Three strictly correlated electrons in a harmonic dot

In the continuous plane, three electrons have the angle-averaged density ρ of oscillator orbitals of unit length, with four internal states. By radial nodes and angular momentum, the occupations are 3 in (0, 0). Pairs at distance d repel with w = exp(−d/5)/d. V is the least mean repulsion of any plan, a joint distribution of the 3 positions with density ρ.

Bounds on V are rounded outwards (lower ones down, upper ones up), and percentages come from the printed numbers unless stated otherwise.

A first bound uses only ∫r²ρ = 3·1 = 3. As Σ_{i<j} d² = 3Σ|r_i|² − |Σr_i|², the mean d² of the 3 pairs is at most 1·3 = 3, and since w is falling and convex in d², V is at least 3 times w at that d²: V ≥ 1.22.

Upper bounds. The mean number N(r) within r is 1, 2 at r = 0.637, 1.05. Cut ρ into 1200 thin annuli of equal weight, deal them into 400 equally likely configurations, optimize each one's angles and rotate it at random. Placing electrons at N(r) = t, 1 + t, 2 + t for 0 < t < 1 gives V ≤ 1.57650, the zigzag t, 2 − t, 2 + t gives 1.51510, and annealing the deal gives 1.50258 (4 s).

Lower bounds. Suppose w ≥ g = u(r) + u(r′) + Σ_{l≤L} K_l(r, r′) cos lθ at all radii and mutual angles θ, where each kernel K_l is positive semidefinite. Summed over all pairs and self-pairs, its term is a sum of squared multipole moments, which average at least those of ρ (zero for l > 0). So V ≥ 2∫ρu + ½∬ρρK₀ − ½Σ∫ρK_l(r, r). A semidefinite program finds g in 18 radial splines, and interval arithmetic checks it everywhere, lowering it slightly where needed. Gaps to the best plan are relative to its repulsion:
L | unknowns | V ≥ | gap | time | g at r = r′ = 0.83
0 | 171 | 1.30501 | 13% | 6 s | 0.432
1 | 342 | 1.50144 | 0.076% | 6 s | 0.636 + 0.228 cos θ
2 | 513 | no gain | 0.076% | 6 s | 0.636 + 0.228 cos θ
3 | 684 | no gain | 0.076% | 9 s | 0.635 + 0.227 cos θ
Terms of g under 0.0005 in size are left out.

So 1.50144 ≤ V ≤ 1.50258. What follows is uncertified. In the best plan, multipole fluctuations account for 23% of the unrounded gap (l = 0) and 18% (l = 1). The rest is any other l, w − g on the plan's pairs, and discretization.

The bound's derivative approximates the Kantorovich potential v = δV/δρ; a trap −v would balance the repulsion. The last three columns are averages over the best plan, for an electron at r and for the count within r:
r | N(r) | ρ | v − v(1.6) | outward force | distance to nearest neighbour | count's variance
0.26 | 0.20 | 0.89 | 1.06 | 0.69 | 1.2 | 0.16
0.47 | 0.59 | 0.77 | 0.888 | 0.89 | 1.1 | 0.24
0.6 | 0.91 | 0.67 | 0.769 | 0.93 | 1.1 | 0.31
0.71 | 1.19 | 0.58 | 0.666 | 0.93 | 1.2 | 0.25
0.83 | 1.49 | 0.48 | 0.555 | 0.91 | 1.3 | 0.29
0.96 | 1.81 | 0.38 | 0.441 | 0.85 | 1.2 | 0.58
1.1 | 2.11 | 0.28 | 0.326 | 0.79 | 1.3 | 0.48
1.3 | 2.45 | 0.18 | 0.180 | 0.68 | 1.3 | 0.31
1.6 | 2.77 | 0.074 | 0 | 0.53 | 1.7 | 0.18

How closely the rounded series for g follow w at r = r′ = 0.83:
θ | w | L = 1
15° | 4.420 | 0.856
30° | 2.136 | 0.833
45° | 1.386 | 0.797
60° | 1.021 | 0.750
75° | 0.808 | 0.695
90° | 0.674 | 0.636
105° | 0.583 | 0.577
120° | 0.522 | 0.522
150° | 0.453 | 0.439
180° | 0.432 | 0.408

Each program's dual is a relaxed pair distribution. In any plan 3 + 2⟨Σ_{i<j} cos lθ⟩ is a mean square, but these distributions need to keep it nonnegative only for l ≤ L:
l | L = 1 | plan
1 | 0.2 | 0.1
2 | 0.3 | 0.3
3 | 8 | 7
4 | 0.5 | 1.8
5 | 1.5 | 0.8
6 | 6 | 5

Some of the plan's configurations, as radii and angles from the outermost, with their repulsion before rounding:
1.3 at 0°, 1.2 at 134°, 0.19 at 256°: repulsion 1.42
1.5 at 0°, 0.89 at 121°, 0.33 at 260°: repulsion 1.47
1.6 at 0°, 0.74 at 114°, 0.43 at 259°: repulsion 1.47
2.2 at 0°, 0.56 at 102°, 0.52 at 262°: repulsion 1.29
1.9 at 0°, 0.60 at 106°, 0.51 at 260°: repulsion 1.38